Rotating before bounding: eight Pauli strings on four qubits

Each site has a spin ½ with Pauli matrices X, Y, Z, and a string is a product of these. Enclose the lowest eigenvalue E₀ of
  (a) H = −Z₃ − X₄ + Z₁Z₄ + X₁Y₄ − Z₁Y₄ − Z₂X₃ + Y₂Z₃ − X₂X₄
  (b) H = −Z₃ − X₄ − Z₁Z₄ − X₁Y₄ − 2Z₁Y₄ + 2Z₂X₃ − 2Y₂Z₃ − X₂X₄
  (c) H = −2Z₃ + X₄ + 2Z₁Z₄ − 2X₁Y₄ + Z₁Y₄ − 2Z₂X₃ + 2Y₂Z₃ − 2X₂X₄

Bounds, including intermediate ones, are rounded outwards (lower ones down, upper ones up). Percentages come from the rounded numbers as printed.

(a) A sum Σ aP of mutually anticommuting strings squares to Σ a², so it is at least −√(Σ a²). Splitting the terms into such groups,
  −Z₂X₃ − Z₃ ≥ −√(1 + 1) = −√2
  −X₄ + Z₁Z₄ ≥ −√(1 + 1) = −√2
  −X₂X₄ + X₁Y₄ − Z₁Y₄ ≥ −√(1 + 1 + 1) = −√3
  Y₂Z₃ ≥ −1
and E₀ ≥ −1 − 2√2 − √3 ≥ −5.5605.

A unitary U = exp(iθG/2) keeps the spectrum but changes this bound, so G and θ can be chosen to improve it. A string P that anticommutes with G becomes U†PU = cP + i·sPG, where c = cos θ and s = sin θ. G = Y₁ with c = 0.6, s = −0.8 sends
  Z₁Z₄ → 0.6Z₁Z₄ − 0.8X₁Z₄, X₁Y₄ → 0.6X₁Y₄ + 0.8Z₁Y₄, −Z₁Y₄ → −0.6Z₁Y₄ + 0.8X₁Y₄
and gives H′ = −Z₃ − X₄ + 0.6Z₁Z₄ − 0.8X₁Z₄ + 1.4X₁Y₄ + 0.2Z₁Y₄ − Z₂X₃ + Y₂Z₃ − X₂X₄.

Grouping again,
  −Z₂X₃ − Z₃ ≥ −1.415
  Y₂Z₃ − X₂X₄ ≥ −1.415
  −X₄ − 0.8X₁Z₄ + 1.4X₁Y₄ ≥ −1.898
  0.6Z₁Z₄ + 0.2Z₁Y₄ ≥ −0.633
so E₀ ≥ −5.361.

For an upper bound, use the original H and start from the state with Y₂ = Z₁Z₄ = X₁Y₄ = −1, Z₃ = 1. Apply U in turn for
  G = Z₂Y₃, c₁ = 21/29, s₁ = −20/29
  G = X₄, c₂ = 15/17, s₂ = −8/17
  G = X₁Z₄, c₃ = 15/17, s₃ = −8/17
  G = Z₂Z₃X₄, c₄ = 24/25, s₄ = −7/25
Only products of the fixed strings have nonzero means in the starting state, so ⟨Z₃⟩ = c₁ = 21/29, ⟨X₄⟩ = −c₂s₃ = 120/289, ⟨Z₁Z₄⟩ = ⟨X₁Y₄⟩ = −c₂c₃c₄ = −216/289, ⟨Z₁Y₄⟩ = −s₂c₄ = 192/425, ⟨Z₂X₃⟩ = −s₁c₄ = 96/145, ⟨Y₂Z₃⟩ = −c₄ = −24/25, ⟨X₂X₄⟩ = −s₄ = 7/25. This gives ⟨H⟩ = −21/29 − 120/289 − 216/289 − 216/289 − 192/425 − 96/145 − 24/25 − 7/25 ≤ −4.9880.

Hence −5.361 ≤ E₀ ≤ −4.9880, a gap of 7.5% of the trial energy's depth below the spectrum's mean (at 0). Numerically (uncertified) E₀ ≈ −5.0223, so the lower bound has 91% of the slack.

(b) Grouping the terms,
  2Z₂X₃ − Z₃ ≥ −√(4 + 1) = −√5
  −2Y₂Z₃ − X₂X₄ ≥ −√(4 + 1) = −√5
  −X₄ − Z₁Z₄ − 2Z₁Y₄ ≥ −√(1 + 1 + 4) = −√6
  −X₁Y₄ ≥ −1
and E₀ ≥ −1 − 2√5 − √6 ≥ −7.9217.

G = Y₁ with c = 0.96, s = −0.28 sends
  −Z₁Z₄ → −0.96Z₁Z₄ + 0.28X₁Z₄, −X₁Y₄ → −0.96X₁Y₄ − 0.28Z₁Y₄, −2Z₁Y₄ → −1.92Z₁Y₄ + 0.56X₁Y₄
and gives H′ = −Z₃ − X₄ − 0.96Z₁Z₄ + 0.28X₁Z₄ − 0.4X₁Y₄ − 2.2Z₁Y₄ + 2Z₂X₃ − 2Y₂Z₃ − X₂X₄.

Grouping again,
  2Z₂X₃ − Z₃ ≥ −2.237
  −2Y₂Z₃ − X₂X₄ ≥ −2.237
  −X₄ − 0.96Z₁Z₄ − 2.2Z₁Y₄ ≥ −2.601
  0.28X₁Z₄ − 0.4X₁Y₄ ≥ −0.489
so E₀ ≥ −7.564.

For an upper bound, use the original H and take these blocks side by side (unnormalized, with Z = 1 on ↑):
  5|↑↑⟩ + (1 + 2i)|↑↓⟩ + (−2 + i)|↓↑⟩ + 5i|↓↓⟩ on sites 1 and 4, with ⟨X₄⟩ = 1/3, ⟨X₁Y₄⟩ = ⟨Z₁Y₄⟩ = ⟨Z₁Z₄⟩ = 2/3
  3|↑↑⟩ − 2|↑↓⟩ + 3i|↓↑⟩ + 2i|↓↓⟩ on sites 2 and 3, with ⟨X₂⟩ = 0, ⟨Z₃⟩ = 5/13, ⟨Y₂Z₃⟩ = 1, ⟨Z₂X₃⟩ = −12/13
A term's mean is the product of its parts' means in the blocks. This gives ⟨H⟩ = −5/13 − 1/3 − 2/3 − 2/3 − 2·(2/3) + 2·(−12/13) − 2 = −94/13 ≤ −7.2307.

Hence −7.564 ≤ E₀ ≤ −7.2307, a gap of 4.6% of the trial energy's depth below the spectrum's mean (at 0). Numerically E₀ ≈ −7.3185, so the lower bound has 74% of the slack.

(c) Grouping the terms,
  −2Z₂X₃ − 2Z₃ ≥ −√(4 + 4) = −2√2
  X₄ + 2Z₁Z₄ ≥ −√(1 + 4) = −√5
  −2X₂X₄ − 2X₁Y₄ + Z₁Y₄ ≥ −√(4 + 4 + 1) = −3
  2Y₂Z₃ ≥ −2
and E₀ ≥ −5 − 2√2 − √5 ≥ −10.0645.

G = Z₂Z₃X₄ with c = 0.6, s = −0.8 sends
  2Z₁Z₄ → 1.2Z₁Z₄ + 1.6Z₁Z₂Z₃Y₄, −2X₁Y₄ → −1.2X₁Y₄ + 1.6X₁Z₂Z₃Z₄, Z₁Y₄ → 0.6Z₁Y₄ − 0.8Z₁Z₂Z₃Z₄, −2Z₂X₃ → −1.2Z₂X₃ + 1.6Y₃X₄, 2Y₂Z₃ → 1.2Y₂Z₃ + 1.6X₂X₄, −2X₂X₄ → −1.2X₂X₄ + 1.6Y₂Z₃
and gives H′ = −2Z₃ + X₄ + 1.2Z₁Z₄ + 1.6Z₁Z₂Z₃Y₄ − 1.2X₁Y₄ + 1.6X₁Z₂Z₃Z₄ + 0.6Z₁Y₄ − 0.8Z₁Z₂Z₃Z₄ − 1.2Z₂X₃ + 1.6Y₃X₄ + 2.8Y₂Z₃ + 0.4X₂X₄.

Grouping again,
  −1.2Z₂X₃ − 2Z₃ + 1.6Y₃X₄ ≥ −2.829
  2.8Y₂Z₃ + 1.6X₁Z₂Z₃Z₄ − 0.8Z₁Z₂Z₃Z₄ ≥ −3.323
  X₄ + 1.2Z₁Z₄ + 1.6Z₁Z₂Z₃Y₄ ≥ −2.237
  0.4X₂X₄ − 1.2X₁Y₄ + 0.6Z₁Y₄ ≥ −1.4
so E₀ ≥ −9.789.

For an upper bound, use the original H and start from the state with Y₂ = Z₁Z₄ = −1, Z₃ = X₁Y₄ = 1. Apply U in turn for
  G = Z₂Y₃, c₁ = 21/29, s₁ = −20/29
  G = Z₁X₂Y₄, c₂ = 24/25, s₂ = 7/25
  G = X₄, c₃ = 24/25, s₃ = 7/25
  G = Z₁Y₄, c₄ = 40/41, s₄ = −9/41
Then ⟨Z₃⟩ = c₁ = 21/29, ⟨X₄⟩ = c₂c₃s₄ = −5184/25625, ⟨Z₁Z₄⟩ = −c₂c₃c₄ = −4608/5125, ⟨X₁Y₄⟩ = c₂c₃c₄ = 4608/5125, ⟨Z₁Y₄⟩ = −c₂s₃ = −168/625, ⟨Z₂X₃⟩ = −s₁c₂ = 96/145, ⟨Y₂Z₃⟩ = −c₂ = −24/25, ⟨X₂X₄⟩ = s₂c₄ = 56/205. This gives ⟨H⟩ = −2·(21/29) − 5184/25625 + 2·(−4608/5125) − 2·(4608/5125) − 168/625 − 2·(96/145) + 2·(−24/25) − 2·(56/205) ≤ −9.3063.

Hence −9.789 ≤ E₀ ≤ −9.3063, a gap of 5.2% of the trial energy's depth below the spectrum's mean (at 0). Numerically E₀ ≈ −9.3604, so the lower bound has 89% of the slack.